Frustration among nine commuting Pauli strings on five qubits

Each site has a spin ½ with Pauli matrices X, Y, Z, and a string is a product of these. Using the relations among its commuting terms, find the lowest eigenvalue E₀ of
  (a) H = −Y₁X₂ + X₄X₅ − Z₁Z₂Z₃ − Y₁X₃X₄ − Y₁X₃X₅ + X₂X₃X₄ + X₂X₃X₅ + Z₃Y₄Y₅ + X₁Y₂Y₄Y₅
  (b) H = −2Y₁X₂ − X₄X₅ − 2X₁Y₂Z₃ − Y₁Y₃X₄ + 2Y₁Y₃X₅ − 2X₂Y₃X₄ + X₁Y₂Z₄Z₅ − Y₁X₂X₄X₅ − Y₁X₃Z₄Y₅
  (c) H = 5Y₁X₂ + 5X₄X₅ − 4X₁Y₂Z₃ − 5Z₁Z₂Z₃ + 4Y₁X₃X₄ − 2Y₁X₃X₅ − 4X₂X₃X₄ + 2X₂X₃X₅ − 3X₁Z₂Y₃X₄
  (d) H = 2X₁X₂ + 2X₄X₅ − 2Z₁Z₂Z₃ − 3X₁Y₃X₄ − 3X₂Y₃X₄ − X₂Y₃X₅ − 3Z₁Y₂X₃X₄ + 2X₁X₂X₄X₅ − Z₁Z₂Y₄Y₅

(a) Give each string the sign that H favours: g₁ = Y₁X₂, g₂ = −X₄X₅, g₃ = Z₁Z₂Z₃, g₄ = Y₁X₃X₄, g₅ = Y₁X₃X₅, g₆ = −X₂X₃X₄, g₇ = −X₂X₃X₅, g₈ = −Z₃Y₄Y₅, g₉ = −X₁Y₂Y₄Y₅. With the projectors uₖ = (1 − gₖ)/2,
  H = −9 + 2u₁ + 2u₂ + 2u₃ + 2u₄ + 2u₅ + 2u₆ + 2u₇ + 2u₈ + 2u₉.

Where a product is −1, at least one factor is −1. Among the frustrated products are
  g₁g₄g₆ = (X₂X₃X₄)(−X₂X₃X₄) = −1, so u₁ + u₄ + u₆ ≥ 1
  g₁g₅g₇ = (X₂X₃X₅)(−X₂X₃X₅) = −1, so u₁ + u₅ + u₇ ≥ 1
  g₂g₄g₅ = (−Y₁X₃X₅)(Y₁X₃X₅) = −1, so u₂ + u₄ + u₅ ≥ 1
  g₂g₆g₇ = (X₂X₃X₅)(−X₂X₃X₅) = −1, so u₂ + u₆ + u₇ ≥ 1
With weights 1, 1, 1 and 1 they add up to 2u₁ + 2u₂ + 2u₄ + 2u₅ + 2u₆ + 2u₇ ≥ 4. No coefficient exceeds H's, so E₀ ≥ −9 + 4 = −5.

The strings g₁, g₂, g₃, g₄ and g₈ are independent, so some state has g₁ = g₂ = g₃ = g₄ = g₈ = 1. In it
  g₅ = −g₂g₄ = −1
  g₆ = −g₁g₄ = −1
  g₇ = g₁g₂g₄ = 1
  g₉ = g₁g₃g₈ = 1
It pays for g₅ and g₆, and has energy −9 + 2 + 2 = −5. The bounds meet, so E₀ = −5.

(b) Let g₁ = Y₁X₂, g₂ = X₄X₅, g₃ = X₁Y₂Z₃, g₄ = Y₁Y₃X₄, g₅ = −Y₁Y₃X₅, g₆ = X₂Y₃X₄, g₇ = −X₁Y₂Z₄Z₅, g₈ = Y₁X₂X₄X₅, g₉ = Y₁X₃Z₄Y₅. Then
  H = −13 + 4u₁ + 2u₂ + 4u₃ + 2u₄ + 4u₅ + 4u₆ + 2u₇ + 2u₈ + 2u₉.

Among the frustrated products are
  g₂g₄g₅ = (Y₁Y₃X₅)(−Y₁Y₃X₅) = −1, so u₂ + u₄ + u₅ ≥ 1
  g₅g₆g₈ = (−Y₁X₂X₄X₅)(Y₁X₂X₄X₅) = −1, so u₅ + u₆ + u₈ ≥ 1
With weights 2 and 2 they add up to 2u₂ + 2u₄ + 4u₅ + 2u₆ + 2u₈ ≥ 4, so E₀ ≥ −13 + 4 = −9.

The strings g₁, g₂, g₃, g₄ and g₇ are independent, so some state has g₁ = g₃ = g₄ = g₇ = 1, g₂ = −1. In it
  g₅ = −g₂g₄ = 1
  g₆ = g₁g₄ = 1
  g₈ = g₁g₂ = −1
  g₉ = −g₂g₃g₄g₇ = 1
It pays for g₂ and g₈, and has energy −13 + 2 + 2 = −9. The bounds meet, so E₀ = −9.

(c) Let g₁ = −Y₁X₂, g₂ = −X₄X₅, g₃ = X₁Y₂Z₃, g₄ = Z₁Z₂Z₃, g₅ = −Y₁X₃X₄, g₆ = Y₁X₃X₅, g₇ = X₂X₃X₄, g₈ = −X₂X₃X₅, g₉ = X₁Z₂Y₃X₄. Then
  H = −34 + 10u₁ + 10u₂ + 8u₃ + 10u₄ + 8u₅ + 4u₆ + 8u₇ + 4u₈ + 6u₉.

Among the frustrated products are
  g₁g₃g₄ = (−Z₁Z₂Z₃)(Z₁Z₂Z₃) = −1, so u₁ + u₃ + u₄ ≥ 1
  g₄g₅g₉ = (−X₁Z₂Y₃X₄)(X₁Z₂Y₃X₄) = −1, so u₄ + u₅ + u₉ ≥ 1
With weights 4 and 6 they add up to 4u₁ + 4u₃ + 10u₄ + 6u₅ + 6u₉ ≥ 10, so E₀ ≥ −34 + 10 = −24.

The strings g₁, g₂, g₃ and g₅ are independent, so some state has g₁ = g₂ = g₃ = g₅ = 1. In it
  g₄ = −g₁g₃ = −1
  g₆ = g₂g₅ = 1
  g₇ = g₁g₅ = 1
  g₈ = g₁g₂g₅ = 1
  g₉ = g₁g₃g₅ = 1
It pays for g₄, and has energy −34 + 10 = −24. The bounds meet, so E₀ = −24.

(d) Let g₁ = −X₁X₂, g₂ = −X₄X₅, g₃ = Z₁Z₂Z₃, g₄ = X₁Y₃X₄, g₅ = X₂Y₃X₄, g₆ = X₂Y₃X₅, g₇ = Z₁Y₂X₃X₄, g₈ = −X₁X₂X₄X₅, g₉ = Z₁Z₂Y₄Y₅. Then
  H = −19 + 4u₁ + 4u₂ + 4u₃ + 6u₄ + 6u₅ + 2u₆ + 6u₇ + 4u₈ + 2u₉.

Among the frustrated products are
  g₁g₂g₈ = (X₁X₂X₄X₅)(−X₁X₂X₄X₅) = −1, so u₁ + u₂ + u₈ ≥ 1
  g₁g₄g₅ = (−X₂Y₃X₄)(X₂Y₃X₄) = −1, so u₁ + u₄ + u₅ ≥ 1
  g₂g₅g₆ = (−X₂Y₃X₅)(X₂Y₃X₅) = −1, so u₂ + u₅ + u₆ ≥ 1
With weights 2, 2 and 2 they add up to 4u₁ + 4u₂ + 2u₄ + 4u₅ + 2u₆ + 2u₈ ≥ 6, so E₀ ≥ −19 + 6 = −13.

The strings g₁, g₂, g₃, g₄ and g₉ are independent, so some state has g₁ = −1, g₂ = g₃ = g₄ = g₉ = 1. In it
  g₅ = −g₁g₄ = 1
  g₆ = g₁g₂g₄ = −1
  g₇ = −g₁g₃g₄ = 1
  g₈ = −g₁g₂ = 1
It pays for g₁ and g₆, and has energy −19 + 4 + 2 = −13. The bounds meet, so E₀ = −13.